Building the Kantorovich potential of four dipoles on 7 sites of a honeycomb lattice

A finite lattice model has four dipoles, at most one per site. Along two unit vectors at 60°, the sites are A (3,0), B (3,1), C (2,2), D (2,3), E (3,3), F (0,4), G (1,4):

    A
     B
    C
     D E
  F G

The dipolar pair energy 400/r³ is rounded to w = 400, 77, 50, 22, 15, 10, 9 at squared distances r² = 1, 3, 4, 7, 9, 12, 13. The mean occupations are ρ = A 0.95, B 0.95, C 0.55, D 0.4, E 0.4, F 0.35, G 0.4. A plan is a mixture of configurations (lists of occupied sites) with these means, and V is the least mean repulsion of any plan. No quantum state with these occupations has less.

The pair energies are
    B   C   D   E  F   G
A 400  77  22  15  9  10
B     400  77  50 15  22
C         400  77 50  77
D             400 77 400
E                 22  77
F                    400

Given any potential u on the sites, call a configuration's repulsion minus its sum of u its net energy. If c is the lowest of the 35 net energies, averaging gives V ≥ c + Σ u_i ρ_i. Start from the Hartree potential Σ_{j≠i} w_ij ρ_j, rounded: u = A 444, B 665, C 692, D 661, E 303, F 250, G 404. The lowest is ACEG, with c = 333 − 444 − 692 − 303 − 404 = −1510, so V ≥ −1510 + 2068.85 = 558.85.

If every lowest configuration has at most k dipoles in a set S, but ρ(S) > k, raising u on S by δ gains δ(ρ(S) − k), until a fuller configuration ties. Each step scans many sets for an S with a large gain. It lists the configurations that are lowest, then one that ties with them soonest and its present net energy.
1. S = ABC has ρ = 2.45 but gets 2 from ACEG. ABCG has 3 there, at 986 − 444 − 665 − 692 − 404 = −1219, so δ = 291. Now u = (735, 956, 983, 661, 303, 250, 404), c = −2092, V ≥ 689.8.
2. S = BDE has ρ = 1.75 but gets 1 from ABCG, ACEG. ABDF has 2 there, at 600 − 735 − 956 − 661 − 250 = −2002, so δ = 90. Now u = (735, 1046, 983, 751, 393, 250, 404), c = −2182, V ≥ 757.3.
3. S = ABDEG has ρ = 3.1 but gets 3 from ABCG, ABDF, ACEG. ABDG has 4 there, at 931 − 735 − 1046 − 751 − 404 = −2005, so δ = 177. Now u = (912, 1223, 983, 928, 570, 250, 581), c = −2713, V ≥ 775.
4. S = BCDE has ρ = 2.3 but gets 2 from ABCG, ABDF, ABDG, ACEG. ABCD has 3 there, at 1376 − 912 − 1223 − 983 − 928 = −2670, so δ = 43. Now u = (912, 1266, 1026, 971, 613, 250, 581), c = −2799, V ≥ 787.9.
5. S = BCDEFG has ρ = 3.05 but gets 3 from ABCD, ABCG, ABDF, ABDG, ACEG. BCEG has 4 there, at 703 − 1266 − 1026 − 613 − 581 = −2783, so δ = 16. Now u = (912, 1282, 1042, 987, 629, 266, 597), c = −2847, V ≥ 788.7.
6. S = ABE has ρ = 2.3 but gets 2 from ABCD, ABCG, ABDF, ABDG, ACEG, BCEG. ABCE has 3 there, at 1019 − 912 − 1282 − 1042 − 629 = −2846, so δ = 1. Now u = (913, 1283, 1042, 987, 630, 266, 597), c = −2849, V ≥ 789.

The lowest configurations can now be mixed into ρ, and such a plan attains the bound:
probability | configuration | repulsion | sum of u
0.35 | ABDF | 400 + 22 + 9 + 77 + 15 + 77 = 600 | 3449
0.25 | ABCG | 400 + 77 + 10 + 400 + 22 + 77 = 986 | 3835
0.2 | ABCE | 400 + 77 + 15 + 400 + 50 + 77 = 1019 | 3868
0.05 | ABDE | 400 + 22 + 15 + 77 + 50 + 400 = 964 | 3813
0.05 | ABEG | 400 + 15 + 10 + 50 + 22 + 77 = 574 | 3423
0.05 | ACEG | 77 + 15 + 10 + 77 + 77 + 77 = 333 | 3182
0.05 | BCEG | 400 + 50 + 22 + 77 + 77 + 77 = 703 | 3552
Hence V = 0.35·600 + 0.25·986 + 0.2·1019 + 0.05·964 + 0.05·574 + 0.05·333 + 0.05·703 = 789, which is 245.38 below the mean field, Σ_{i<j} w_ij ρ_i ρ_j ≈ 1034.38. Relative to that 245.38, the gap was 94% initially, 40% after step 1, 5.7% after step 3 and 0.12% after step 5.

Other starting points would have given:
trial potential | u, rounded | lowest | V ≥ | gap
zero | 0, 0, 0, 0, 0, 0, 0 | ACEF | 250 | 220%
the Fermi–Amaldi potential, 3/4 of Σ_{j≠i} w_ij ρ_j | 333, 499, 519, 496, 227, 187, 303 | ACEG | 502.7 | 117%
the potential of ρ less the one unit of charge nearest the site (its own first) | 424, 645, 512, 421, 127, 71, 164 | ABDF | 645.8 | 58%